Consistent marginals for a spin-(½, 1, ½) Heisenberg strip with three sites, one triangle and one square per cell

Each cell n ∈ ℤ has spins aₙ, bₙ and cₙ of lengths ½, 1 and ½ (ħ = 1), and

H = Σₙ [aₙ·bₙ + bₙ·cₙ + 1.5 aₙ·cₙ + bₙ·aₙ₊₁ + cₙ·bₙ₊₁].

Bound the ground-state energy per cell, e, by requiring a cluster's density matrix to look translation invariant.

Gaps and percentages come from the printed, rounded numbers, unless stated otherwise.

On the consecutive sites a₁, b₁, c₁, a₂, b₂, c₂, a₃, b₃ (written a₁…b₃), sharing each term equally among its copies gives

K = (1/3) (a₁·b₁ + a₂·b₂ + a₃·b₃) + (1/2) (b₁·c₁ + b₂·c₂ + b₁·a₂ + b₂·a₃ + c₁·b₂ + c₂·b₃) + (3/4) (a₁·c₁ + a₂·c₂),

whose translates add up to H. The lowest sectors of K begin at −2.764 for total spin ½ (43 multiplets), −2.721 for 3/2 (59) and −2.104 for 5/2 (46). So e ≥ −2.764 (bounds are verified and rounded outwards). Averaged over translations, the true state has the same reduced density matrix (marginal) on a₁…b₂ and a₂…b₃, and minimizing ⟨K⟩ under that condition raises the bound to −2.651. To see what matters, each row below requires one more operator to have the same mean on all its copies in the cluster. Each was picked for its gain and simplicity, from up to 13 tried at that step.

operator | copies' means in the previous optimal density matrix | e ≥ | part of the full gain so far | lost if only this row is dropped (from unrounded values)
aₙ·bₙ | −0.96, −0.26, −0.65 | −2.714 | 44% | 35%
cₙ·bₙ₊₁ | −0.74, −0.90 | −2.689 | 66% | 2%
aₙ·cₙ | −0.12, −0.02 | −2.683 | 72% | 7%
(aₙ·aₙ₊₁)(cₙ·bₙ₊₁) | −0.112, −0.158 | −2.677 | 77% | 9%
bₙ·cₙ | −0.467, −0.418 | −2.673 | 81% | 3%
(bₙ·cₙ)(aₙ₊₁·bₙ₊₁) | 0.541, 0.504 | −2.672 | 81% | 2%
cₙ·aₙ₊₁ | 0.182, 0.193 | −2.671 | 82% | 0.8%

The multipliers of these conditions add terms that cancel between translates. Rounded, they give the certificate

K′ = 0.08 a₁·b₁ + 0.86 a₂·b₂ + 0.06 a₃·b₃ + 0.32 b₁·c₁ + 0.68 b₂·c₂ + 0.46 a₁·c₁ + 1.04 a₂·c₂ + 0.5 b₁·a₂ + 0.5 b₂·a₃ + 0.66 c₁·b₂ + 0.34 c₂·b₃ + 0.4 (a₁·a₂)(c₁·b₂) − 0.4 (a₂·a₃)(c₂·b₃) + 0.1 (b₁·c₁)(a₂·b₂) − 0.1 (b₂·c₂)(a₃·b₃) − 0.16 c₁·a₂ + 0.16 c₂·a₃.

The lowest sectors of K′ begin at −2.67503 for total spin ½, −2.664 for 3/2 and −2.236 for 5/2. So e ≥ −2.676. The last row's −2.671 uses the multipliers before rounding, and the full −2.651 uses all the conditions, in separate certificates.

Matrix-product states of bond dimension χ give e ≤ −2.168 (χ = 2), −2.555 (χ = 4), −2.616 (χ = 8), −2.619 (χ = 16) and −2.620 (χ = 32). The best product state found has −1.708, so the correlation energy is about 0.912. The table's three lower bounds impose no condition, equal means for the terms of H, and equal marginals. The gap from the third to −2.620 is given relative to the correlation energy.

best cluster tried of each length | states | no condition | terms of H | marginals | gap | time
a₁…b₂ | 72 | −2.881 | −2.803 | −2.803 | 20% | 0.08 s
a₁…c₂ | 144 | −3.058 | −2.758 | −2.758 | 15% | 0.1 s
b₁…b₃ | 432 | −2.905 | −2.710 | −2.705 | 9.3% | 0.2 s
a₁…b₃ | 864 | −2.764 | −2.681 | −2.651 | 3.4% | 0.3 s
a₁…c₃ | 1728 | −2.877 | −2.661 | −2.644 | 2.6% | 0.8 s
b₁…b₄ | 5184 | −2.784 | −2.665 | −2.635 | 1.6% | 6 s

Hence −2.635 ≤ e ≤ −2.620. The lower bound comes from the marginals on b₁…b₄, by a separate certificate that is not printed. On b₁…b₄, operators outside H close 67% of the gap left at −2.665.

uncertified mean | optimum on 8 spins | on 10 | trial state
aₙ·bₙ | −0.469 | −0.483 | −0.495
bₙ·cₙ | −0.475 | −0.483 | −0.495
aₙ·cₙ | −0.046 | −0.025 | −0.003
bₙ·aₙ₊₁ | −0.824 | −0.816 | −0.813
cₙ·bₙ₊₁ | −0.814 | −0.816 | −0.813
(aₙ·aₙ₊₁)(cₙ·bₙ₊₁) | −0.147 | −0.147 | −0.145
(bₙ·cₙ)(aₙ₊₁·bₙ₊₁) | 0.553 | 0.566 | 0.592
cₙ·aₙ₊₁ | 0.193 | 0.201 | 0.209

The optimum has entropy 2.51 bits on a₁…b₃ but 2.86 on a₁…b₂, a drop that no translation-invariant state can have. On b₁…b₄ the drop is 0.85 bits.

With coefficient g on O = aₙ·bₙ + bₙ·cₙ + bₙ·aₙ₊₁ + cₙ·bₙ₊₁, equal marginals within a₁…c₃ and freshly optimized trial states with χ ≤ 16 give:

g | e ≥ | e ≤ | product state | gap | ⟨O⟩ at the optimum | in the trial state
0.25 | −1.221 | −1.205 | −0.646 | 2.9% | −0.802 | −0.686
0.5 | −1.529 | −1.488 | −0.958 | 7.7% | −1.643 | −1.633
1 | −2.644 | −2.619 | −1.708 | 2.7% | −2.611 | −2.619
1.5 | −4.002 | −3.972 | −2.625 | 2.2% | −2.855 | −2.753
2 | −5.433 | −5.357 | −3.625 | 4.4% | −2.865 | −2.781